Randomly frozen atoms in a harmonic edge-centred honeycomb lattice: the zero-point energy

Atoms of mass 1 on the infinite edge-centred honeycomb lattice (A sites at the corners of hexagons and B sites on their edges) have one displacement x each. An A site (2/5 of all) has 3 neighbours, and a B site has 2 neighbours. A bond costs ½K(x_i − x_j)², with K = 1. Independently, with probability 1/2, each A atom is frozen in place.
Bound the quantum ground-state energy per atom, e, with ħ = 1.

Bounds and ranges are rounded outwards (lower ends down, upper ends up). Gaps come from the printed bounds.

Let ξ = 1 or 0 be the factor on an A atom's inverse mass, so that ξ_k = ⟨ξᵏ⟩ = 1/2 for every k ≥ 1. With D the force-constant matrix in mass-weighted coordinates, e = ½ tr √D per atom. This is 0.7151 to 0.7152 if every ξ = 1. It is jointly concave in the ξ's and, as a trace norm, jointly convex in their square roots. By Jensen's inequality, the uniform crystal with ξ = 1/2 gives e ≤ 0.6225, and that with ξ = 1/4 = ⟨√ξ⟩² gives e ≥ 0.5593.

At most μ₀ = 0.8 mode per atom can have ω > 0. The moments μ_k = tr Dᵏ per atom are sums over closed walks on the atoms. Staying has the weight 3/m on A and 2/m on B, and stepping along a bond −K/m. Using one A atom j times brings a factor ξ_j:
μ₁ = 1.2 + 1.2ξ₁ = 1.8
μ₂ = 2.4 + 2.4ξ₁ + 3.6ξ₂ = 5.4
μ₃ = 4.8 + 7.2ξ₁ + 10.8ξ₂ + 10.8ξ₃ = 19.2
μ₄ = 9.6 + 19.2ξ₁ + 36ξ₂ + 2.4ξ₁² + 43.2ξ₃ + 32.4ξ₄ = 75.6

Now 2e sums ω over the modes, and μ_k sums ω²ᵏ. By Hölder's inequality, e ≤ ½√(μ₀μ₁) ≤ 0.6001 and e ≥ ½√(μ₁³/μ₂) ≥ 0.5196. Polynomials that are nonnegative for ω ≥ 0 and have no odd power beyond ω, summed over the modes, do better:
(ω − 1)²(ω − 2)²(ω² + 6ω + 11) = ω⁶ − 12ω⁴ + 75ω² − 108ω + 44 ≥ 0, so 216e ≤ 44μ₀ + 75μ₁ − 12μ₂ + μ₃, or e ≤ 0.5769.
ω(ω − 1.5)²(ω − 2)²(244ω³ + 1708ω² + 4309ω + 4116) = 244ω⁸ − 3194ω⁶ + 16155.25ω⁴ − 47655ω² + 37044ω ≥ 0, so 74088e ≥ 47655μ₁ − 16155.25μ₂ + 3194μ₃ − 244μ₄, or e ≥ 0.5590.

Such polynomials with n double roots need the moments up to μ_2n, and the best roots are Gauss nodes. The moments are exact, from an expansion in the fluctuations of ξ with the listed number of terms.
n | μ_2n/μ_(2n−1) | terms | e ≥ | e ≤ | gap/upper bound | seconds from n − 1 to n
2 | 3.94 | 17 | 0.5614 | 0.5764 | 2.6% | 0.002
3 | 4.30 | 47 | 0.5678 | 0.5728 | 0.87% | 0.002
4 | 4.43 | 96 | 0.57082 | 0.57232 | 0.26% | 0.002
5 | 4.48 | 228 | 0.57141 | 0.57213 | 0.13% | 0.002
6 | 4.52 | 442 | 0.571840 | 0.572093 | 0.044% | 0.004
8 | 4.58 | 1874 | 0.572017 | 0.572069 | 0.0091% | 0.007
10 | 4.62 | 7592 | 0.572051 | 0.572065 | 0.0024% | 0.02
11 | 4.64 | 16334 | 0.572056 | 0.572065 | 0.0016% | 0.04
In all, 0.572056 ≤ e ≤ 0.572065.

At other probabilities, with n = 15:
probability | μ₁ | μ₂ | e ≥ | e ≤
0.1 | 2.28 | 7.8 | 0.687100 | 0.687156
0.25 | 2.1 | 6.9 | 0.644412 | 0.644424
0.75 | 1.5 | 3.9 | 0.498613 | 0.498614
0.9 | 1.32 | 3 | 0.454102 | 0.454103